Building a superpotential for a sum of two powers, one function at a time

In the continuum in three dimensions, H = −∇² + V(r) (ħ = 1, mass ½), with V(r) = r^(1/3) − 15/r. Bound the lowest level E with ℓ = 3 and with ℓ = 6 by factorizing H. Errors are relative to the kinetic energy.

Bounds are rounded outwards (lower ones down, upper ones up). Errors come from the printed numbers, unless stated otherwise; those marked "under" are worst cases, rounded up.

For ℓ = 3 and any φ(r), let A = d/dr − 4/r + φ. On reduced radial functions H = A†A + L, where L = V + φ′ + 8φ/r − φ², so E ≥ inf L (Barta), as A†A ≥ 0. If the solution of Au = 0 has a finite norm and energy, it gives the upper bound ⟨L⟩. Maximizing inf L is a convex problem. Of 28 candidate terms, each step adds the one that does best and can be rounded and proved in interval arithmetic, with near ties going to the shorter formula. A few of the others, picked by rank, are compared with it, using unrounded and uncertified optima. The tables give each step's bounds, L at a few radii, and the time to round and prove the lower bound. Errors are measured from the middle of the node count's interval.

1. Alone, a constant leaves an error of 0.87%. Using 1/(10 + r) instead would make it 5.9 times as large, and using e^(−0.1r) instead would make it 6.9 times as large. With φ = 1.98, L = 0.84/r − 3.9204 + r^(1/3) ≥ −2.241, tightest at r ≈ 2.0. Here u = r⁴ exp(−1.98r).
2. Adding e^(−0.2r) removes 98% of the error. That gain would be 99.9% as large with r e^(−0.1r), 96% with r/(100 + r²) and under 1% with 1/r. With φ = 2.145 − 0.2503e^(−0.2r), L = 2.16/r − 4.601025 + r^(1/3) − 2.0024e^(−0.2r)/r + 1.123847e^(−0.2r) − 0.06265009e^(−0.4r) ≥ −2.2072, tightest at r ≈ 1.7 and 3.1. Here u = r⁴ exp(−2.145r − 1.2515e^(−0.2r)).
3. Adding r e^(−r) removes 68% of the error. That gain would be 98% as large with e^(−2r), 54% with r/(0.25 + r²) and under 1% with 1/r. With φ = 2.1565 − 0.2783e^(−0.2r) + 0.0257r e^(−r), L = 2.252/r − 4.65049225 + r^(1/3) − 2.2264e^(−0.2r)/r + 1.2559679e^(−0.2r) − 0.07745089e^(−0.4r) + 0.2313e^(−r) − 0.1365441r e^(−r) + 0.01430462r e^(−1.2r) − 0.00066049r²e^(−2r) ≥ −2.20682, tightest at r ≈ 1.8 and 3.8.
4. Adding r e^(−0.01r²) removes 78% of the error. That gain would be 89% as large with r e^(−2r). With φ = 2.2 − 0.3202e^(−0.2r) + 0.01956r e^(−r) − 0.007175r e^(−0.01r²), φ′ = 0.06404e^(−0.2r) + 0.01956(1 − r)e^(−r) + 0.0001435(r² − 50)e^(−0.01r²) and L ≥ −2.206682, tightest at r ≈ 0.78, 1.8 and 3.0.

A validated node count gives −2.20664349 < E < −2.20664347, with a kinetic energy near 3.94.
step | lower | error | upper | error | L(0.8) | L(1.5) | L(2.2) | L(3) | L(5) | time
1 | −2.241 | 0.87% | −2.20605 | 0.015% | −1.942 | −2.216 | −2.238 | −2.198 | −2.042 | 30 ms
2 | −2.2072 | 0.014% | −2.20664290 | 0.000015% | −2.1934 | −2.20707 | −2.20699 | −2.20718 | −2.20142 | 40 ms
3 | −2.20682 | 0.0045% | −2.206643463 | under 7×10⁻⁷% | −2.20552 | −2.20670 | −2.20672 | −2.20663 | −2.20523 | 90 ms
4 | −2.206682 | 0.00098% | −2.206643460 | under 8×10⁻⁷% | −2.206680 | −2.206671 | −2.206669 | −2.206679 | −2.20462 | 0.1 s

Refitting without one term multiplies the final unrounded error by 290 (a constant), 40 (e^(−0.2r)), 8.7 (r e^(−r)) and 4.5 (r e^(−0.01r²)). At step 4 the dual optimum (uncertified), the lowest-energy distribution that these terms can't rule out, puts probabilities 0.040, 0.526 and 0.434 at r ≈ 0.826, 1.73 and 3.02. Its ⟨r⟩ ≈ 2.25 and ⟨V⟩ ≈ −6.15 compare with the true 2.26 and −6.14.

For ℓ = 6, L = V + φ′ + 14φ/r − φ².

1. Alone, a constant leaves an error of 1.6%. Using 1/(20 + r) instead would make it 3.0 times as large, and using e^(−0.05r) instead would make it 3.5 times as large. With φ = 1.3, L = 3.2/r − 1.69 + r^(1/3) ≥ 0.656, tightest at r ≈ 5.4. Here u = r⁷ exp(−1.3r).
2. Adding e^(−0.1r) removes 99% of the error. That gain would be 99% as large with 1/(20 + r). With φ = 1.552 − 0.4459e^(−0.1r), L = 6.728/r − 2.408704 + r^(1/3) − 6.2426e^(−0.1r)/r + 1.4286636e^(−0.1r) − 0.19882681e^(−0.2r) ≥ 0.68288, tightest at r ≈ 4.0 and 6.5. Here u = r⁷ exp(−1.552r − 4.459e^(−0.1r)).
3. Adding r e^(−0.5r) removes 44% of the error. That gain would be 80% as large with r/√(100 + r²). With φ = 1.566 − 0.48e^(−0.1r) + 0.01654r e^(−0.5r), L = 6.924/r − 2.452356 + r^(1/3) − 6.72e^(−0.1r)/r + 1.55136e^(−0.1r) − 0.2304e^(−0.2r) + 0.2481e^(−0.5r) − 0.06007328r e^(−0.5r) + 0.0158784r e^(−0.6r) − 0.0002735716r²e^(−r) ≥ 0.68299, tightest at r ≈ 4.3 and 7.4.

A validated node count gives 0.68312993 < E < 0.68312994, with a kinetic energy near 1.69.
step | lower | error | upper | error | L(3) | L(4.3) | L(5.6) | L(7.2) | L(10) | time
1 | 0.656 | 1.6% | 0.6846 | 0.087% | 0.819 | 0.680 | 0.657 | 0.685 | 0.784 | 8 ms
2 | 0.68288 | 0.015% | 0.68313074 | 0.000048% | 0.68393 | 0.68292 | 0.68297 | 0.68299 | 0.68755 | 40 ms
3 | 0.68299 | 0.0083% | 0.68313009 | 9.2×10⁻⁶% | 0.68419 | 0.68299 | 0.68309 | 0.68300 | 0.68481 | 80 ms

At step 3 the dual optimum (uncertified), the lowest-energy distribution that these terms can't rule out, puts probabilities 0.56 and 0.44 at r ≈ 4.44 and 7.40. Its ⟨r⟩ ≈ 5.74 and ⟨V⟩ ≈ −1.01 compare with the true 5.74 and −1.00.

These factorizations alone put the excitation energy between 2.88963 and 2.88982.